Ground-state bootstrap of two coupled Kerr oscillators

Bosonic modes a and b have, with no cut-off on the number of quanta,
  H = a†²a² − a†a + b†²b² + (a†b + b†a).
Bound its lowest eigenvalue E₀ on both sides.

Bounds, including derived ones, are rounded outwards (lower ones down, upper ones up). Widths, growth factors and percentages come from the printed numbers.

H conserves a†a + b†b. Means are taken in a ground state, averaged over all phase rotations that fix H and complex conjugation, so they are real. The equations of motion are
  [a, H] = 2a†a² − a + b
  [b, H] = 2b†b² + a
Stationarity, ⟨[O, H]⟩ = 0, gives
  O = a†b: −2⟨a†b†a²⟩ + 2⟨b†²ab⟩ + ⟨a†a⟩ + ⟨b†a⟩ − ⟨b†b⟩ = 0
No operator lowers the ground energy, so ⟨O†[H, O]⟩ ≥ 0:
  O = a: −2⟨a†²a²⟩ + ⟨a†a⟩ − ⟨b†a⟩ ≥ 0
  O = a†: 2⟨a†²a²⟩ + 3⟨a†a⟩ + ⟨b†a⟩ − 1 ≥ 0
  O = b: −2⟨b†²b²⟩ − ⟨b†a⟩ ≥ 0
  O = b†: 2⟨b†²b²⟩ + ⟨b†a⟩ + 4⟨b†b⟩ ≥ 0
  O = a†a: −⟨b†a⟩ ≥ 0
  O = a†b: 2⟨a†²b†a²b⟩ − 2⟨a†b†²ab²⟩ − ⟨a†b†a²⟩ + 3⟨a†b†ab⟩ + ⟨b†²ab⟩ − 2⟨b†²b²⟩ − ⟨b†a⟩ − ⟨b†b⟩ ≥ 0

For a short certificate, H equals −2.42 + Σ v†Gv, where the positive pivots of G's Gaussian elimination show that it is a sum of squares:
  v = (b†b, b†a, a†b, a†a, 1), G = [0.735, 0.19, −0.418, −0.3195, −0.4935; 0.19, 0.182, −0.141, −0.399, 0.395; −0.418, −0.141, 0.252, 0.269, 0.146; −0.3195, −0.399, 0.269, 0.914, −1.048; −0.4935, 0.395, 0.146, −1.048, 2.42], pivots ≈ 0.74, 0.13, 0.0061, 0.0089, 0.016
    v†Gv = 0.914a†²a² − 0.13(a†²ab + a†b†a²) − 0.141(a†²b² + b†²a²) − 0.205a†b†ab − 0.228(a†b†b² + b†²ab) + 0.735b†²b² − a†a + (a†b + b†a) + 2.42
  v = (b², ab, a²), G = [0.265, 0.228, 0.141; 0.228, 0.205, 0.13; 0.141, 0.13, 0.086], pivots ≈ 0.27, 0.0088, 0.0024
    v†Gv = 0.086a†²a² + 0.13(a†²ab + a†b†a²) + 0.141(a†²b² + b†²a²) + 0.205a†b†ab + 0.228(a†b†b² + b†²ab) + 0.265b†²b²
So E₀ ≥ −2.42. With squares only, the optimum has ⟨(a†a + b†b − 2)(a†a + b†b − 3)⟩ = −0.12, which no whole number of quanta allows. Imposing the sign of such products, near the mean numbers that diagonalization gives for the Kerr modes and their total, closes 13% of its distance from the best upper bound found below.

By themselves, squares O†O with O above degree 2 add nothing, since their leading terms can't cancel. They count in the rows that impose both ⟨O†O⟩ ≥ 0 and ⟨O†[H, O]⟩ ≥ 0, which do not use the products. The table has the least and greatest ⟨H⟩ that the constraints allow, for all O up to a degree, from exactly checked semidefinite duals. The width between them is relative to 1.12, the best upper bound's gain over the best coherent state, whose energy is about −1.200.

constraints | free moments | lower | upper | width | seconds
squares only | 9 | −2.3960 | none | — | 0.03
squares and such products | 9 | −2.3867 | none | — | 0.05
both, degree 2 | 14 | −2.389 | −0.481 | 1.7 | 0.07
both, degree 3 | 23 | −2.355 | −2.107 | 0.22 | 0.2
both, degree 4 | 34 | −2.32340428 | −2.32340427 | 8.9×10⁻⁹ | 0.5

A trial state with 30 oscillator states a mode gives E₀ ≤ −2.32340427. With constraints left out at degree 3, each bound's distance from the opposite end of the best interval, [−2.32340428, −2.32340427], grows by the factor in brackets:

restriction | lower | upper
O above degree 2 only annihilates | −2.388 (×2.0) | −0.568 (×8.1)
O above degree 2 has at most one creation operator | −2.359 (×1.1) | −0.581 (×8.1)
no O above degree 2 mixes modes | −2.389 (×2.1) | −1.122 (×5.6)
⟨O†[H, O]⟩ ≥ 0 only to degree 2, stationarity kept | −2.359 (×1.1) | −0.581 (×8.1)
⟨O†O⟩ only to degree 2 | −2.382 (×1.9) | −2.015 (×1.4)

With ⟨H⟩ at most the trial state's energy, the constraints bound other means, beside uncertified values.

mean of | certified at degree 3 | an optimum with squares only
a†a | [1.17, 1.45] | 1.32
b†b | [0.82, 1.07] | 0.93
a†²a² | [0.50, 0.97] | 0.72
a†b + b†a | [−2.24, −1.79] | −2.04
a†b†ab | [0.67, 1.22] | 0.96

The best coherent state, rounded to a = −1 and b = 0.8, gives E₀ ≤ −1.190. On the Fock states |0, 2⟩, |1, 1⟩, |2, 0⟩,
  H = [2, √2, 0; √2, −1, √2; 0, √2, 0],
and the vector (−0.33, 1, −0.61) gives E₀ ≤ −2.32337. The ratio ⟨a†²a²⟩/⟨a†a⟩² is in [0.23, 0.71], so the number distribution is narrower than Poisson's.